Weighted clusters for a compass-type model on the triangle-decorated NbO net, K = (−1, −1)

Spins 1/2 with Pauli matrices σ = (X, Y, Z) sit on the infinite NbO net with an extra site joined to both ends of every bond. Its 3D cell has nine sites (A1 to A3, B1 to B6), and A2(1,1,0) is A2 shifted by (1,1,0) cells. Each cell's 18 bonds form two symmetry classes:
class 1, K₁ = −1: x-bonds A1–A2, A1–A2(1,1,0), A1–A3(1,0,0), A1–A3(0,0,−1), A2–A3, A2–A3(0,−1,−1) (original bonds, making a connected net)
class 2, K₂ = −1: y-bonds A1–B3, A1–B6, A2–B4, A2–B5(0,−1,−1), A3–B1(0,0,1), A3–B2(−1,0,0); z-bonds A1–B1, A1–B2, A2–B3, A2–B6(−1,−1,0), A3–B4, A3–B5 (making a connected net)
H = Σ K σᵞᵢσᵞⱼ counts each bond once. Here γ is the bond's own axis. Bound the ground-state energy per site, e.

Bounds are rounded outwards (lower ones down, upper ones up). Gaps and percentages come from the printed numbers.

Let k₁, k₂ be the means of ⟨σᵞσᵞ⟩ over each class. Then e = −(2/3)k₁ − (4/3)k₂. A symmetry that permutes the bonds' axes permutes X, Y and Z with them, by a rotation that includes time reversal if the permutation is odd. A site's half of its bonds splits by axis into anticommuting sums, with norms (2, 1, 1) at A1 and (0.5, 0.5) at B1. Their squares add, so e ≥ −(1/3)√(2² + 1² + 1²) − (2/3)√(0.5² + 0.5²) ≥ −1.2880.

Any state bounds e from above. These repeat a unit along the given cell vectors, perhaps with commuting or disjoint gates on top, so that interval arithmetic can evaluate them on the infinite lattice.
optimized unit | repeated by | e ≤
nine unentangled spins | (1,0,0) (0,1,0) (0,0,1) | −0.8333
nine spins with 18 commuting gates exp(−iθSᶻSᶻ), one a bond, in local axes | (1,0,0) (0,1,0) (0,0,1) | −0.9112
one 16-site and one 11-site cluster | (1,1,−1) (1,0,1) (0,1,1) | −0.9169
one 16-site and two 1-site clusters joined by three 4-site gates | (1,1,0) (1,0,1) (0,1,1) | −0.9248

For Anderson's cluster bound, spread one cell's total couplings, −6 for k₁ and −12 for k₂, over the matching terms in a cluster, to make an operator W. Averaged over its symmetry copies, ⟨W⟩ = 9e in the ground state, so e ≥ λ/9 for its lowest eigenvalue λ. The weights can be tuned, and other terms added with weights that cancel over equivalent places, since neither changes that average. These are six of 50 clusters tried with tuned weights, each the best trade-off of bound and simplicity in its size range, except V, picked as a weaker contrast:
I, A1 with three of its eight neighbours: A1, B3, A2, B6
II, A1 with six of its eight neighbours: A1, B3, A2, B1, B2, A3(1,0,0), A3(0,0,−1)
III, A1 with its eight neighbours: A1, B1, B2, B3, B6, A2, A3(1,0,0), A3(0,0,−1), A2(1,1,0)
IV, B1 with its two neighbours and eight further sites: B1, A1, A3(0,0,−1), B3, B6, B4(0,0,−1), B5(0,0,−1), A2, A2(0,1,0), A2(0,0,−1), A2(1,1,0)
V, a class-2 bond with its seven neighbours and two further sites: A1, B3, A2, B6, A2(1,1,0), B6(−1,−1,0), B1, B2, A3(1,0,0), A3(0,0,−1), B3(1,1,0)
VI, B1 with its two neighbours and eleven further sites: B1, A1, A3(0,0,−1), B2(−1,0,−1), A1(−1,0,−1), B2, B3, B6, A2, A2(1,1,0), B4(0,0,−1), B5(0,0,−1), A2(0,1,0), A2(0,0,−1)

The table has certified lower bounds on e, with the number of free weights in brackets. The gap is from a row's best bound to the best trial state's energy, relative to that energy's magnitude, 0.9248.
cluster | sites | bonds by class | equal weights | tuned weights | added pair terms | added four-site terms | gap | seconds
I | 4 | 1+3 | −1.2633 | −1.1548 (2) | −1.1548 (7) | none free | 25% | 0.1
II | 7 | 3+6 | −1.0961 | −1.0513 (4) | −1.0513 (18) | −1.0427 (68) | 13% | 0.5
III | 9 | 4+8 | −1.0796 | −1.0370 (1) | −1.0370 (4) | none free | 12% | 0.3
IV | 11 | 5+10 | −1.0700 | −1.0193 (3) | −1.0193 (14) | not run | 10% | 1
V | 11 | 4+10 | −1.1536 | −1.0288 (5) | −1.0159 (37) | not run | 9.9% | 3
VI | 14 | 6+13 | −1.0587 | −1.0020 (11) | not run | not run | 8.3% | 20
On VI, tuned weights close 42% of the gap from −1.0587.

Number the sites of VI from 1 to 14. Each row's terms share its weight evenly.
for | terms | equal weight | mean in a ground state of that W | tuned weight
k₁ | 2–3 | −1 | 0.481 | −3
k₁ | 2–9, 2–10 | −2 | 0.479 | −0.9
k₁ | 3–5 | −1 | 0.562 | −0.8
k₁ | 3–13, 3–14 | −2 | 0.590 | −1.3
k₂ | 1–2 | −12/13 | 0.578 | −1.6
k₂ | 1–3 | −12/13 | 0.358 | −1.8
k₂ | 2–6 | −12/13 | 0.634 | −0.8
k₂ | 2–7, 2–8 | −24/13 | 0.346 | −2
k₂ | 3–4 | −12/13 | 0.328 | −1.3
k₂ | 3–11, 3–12 | −24/13 | 0.369 | −2.7
k₂ | 4–5 | −12/13 | 0.696 | −0.4
k₂ | 7–9, 8–10 | −24/13 | 0.761 | −0.6
k₂ | 11–14, 12–13 | −24/13 | 0.665 | −0.8
Equal weights let k₂ be 0.328 on 3–4 but 0.761 on the equivalent 7–9. Tuning gives these two terms the weights −1.3 and −0.30, and both means become 0.461 in a mixture of the tuned W's lowest states. With these rounded weights, interval Cholesky factorization proves W ≥ −9.0197, so e ≥ −1.0022. The table's −1.0020 comes from a separate certificate, with the weights tuned to seven decimals.

The best lower bound is the table's entry for VI with tuned weights, whose certificate isn't printed. So −1.0020 ≤ e ≤ −0.9248, which is 0.0915 to 0.1687 below the unentangled state's −0.8333.
uncertified mean | optimum of cluster VI | best trial state | difference × coefficient in e
k₁ | 0.5804 | 0.6416 | −0.0408
k₂ | 0.4613 | 0.3728 | 0.1180
The last column adds up to 0.0772, which is cluster VI's gap.

Retuning cluster IV, without added terms, at other values of K₂ gives these bounds, beside its uncertified means:
K₂ | e ≥ | k₁ | k₂
−1.75 | −1.5688 | 0.28 | 0.59
−1.5 | −1.3747 | 0.35 | 0.57
−1.25 | −1.1895 | 0.44 | 0.54
−0.75 | −0.8727 | 0.72 | 0.39
−0.5 | −0.7595 | 0.86 | 0.28
0 | −0.6667 | 1.00 | 0.00
Used as a trial state at another K₂, the original ground state has energy e + ((4/3)k₂)(K₂ + 1), which can't be below that row's bound. Since e ≤ −0.9248, K₂ = −0.5 gives k₂ ≥ (−0.7595 + 0.9248)/(2/3) ≥ 0.247 and K₂ = −1.75 gives k₂ ≤ (−1.5688 + 0.9248)/(−1) ≤ 0.644.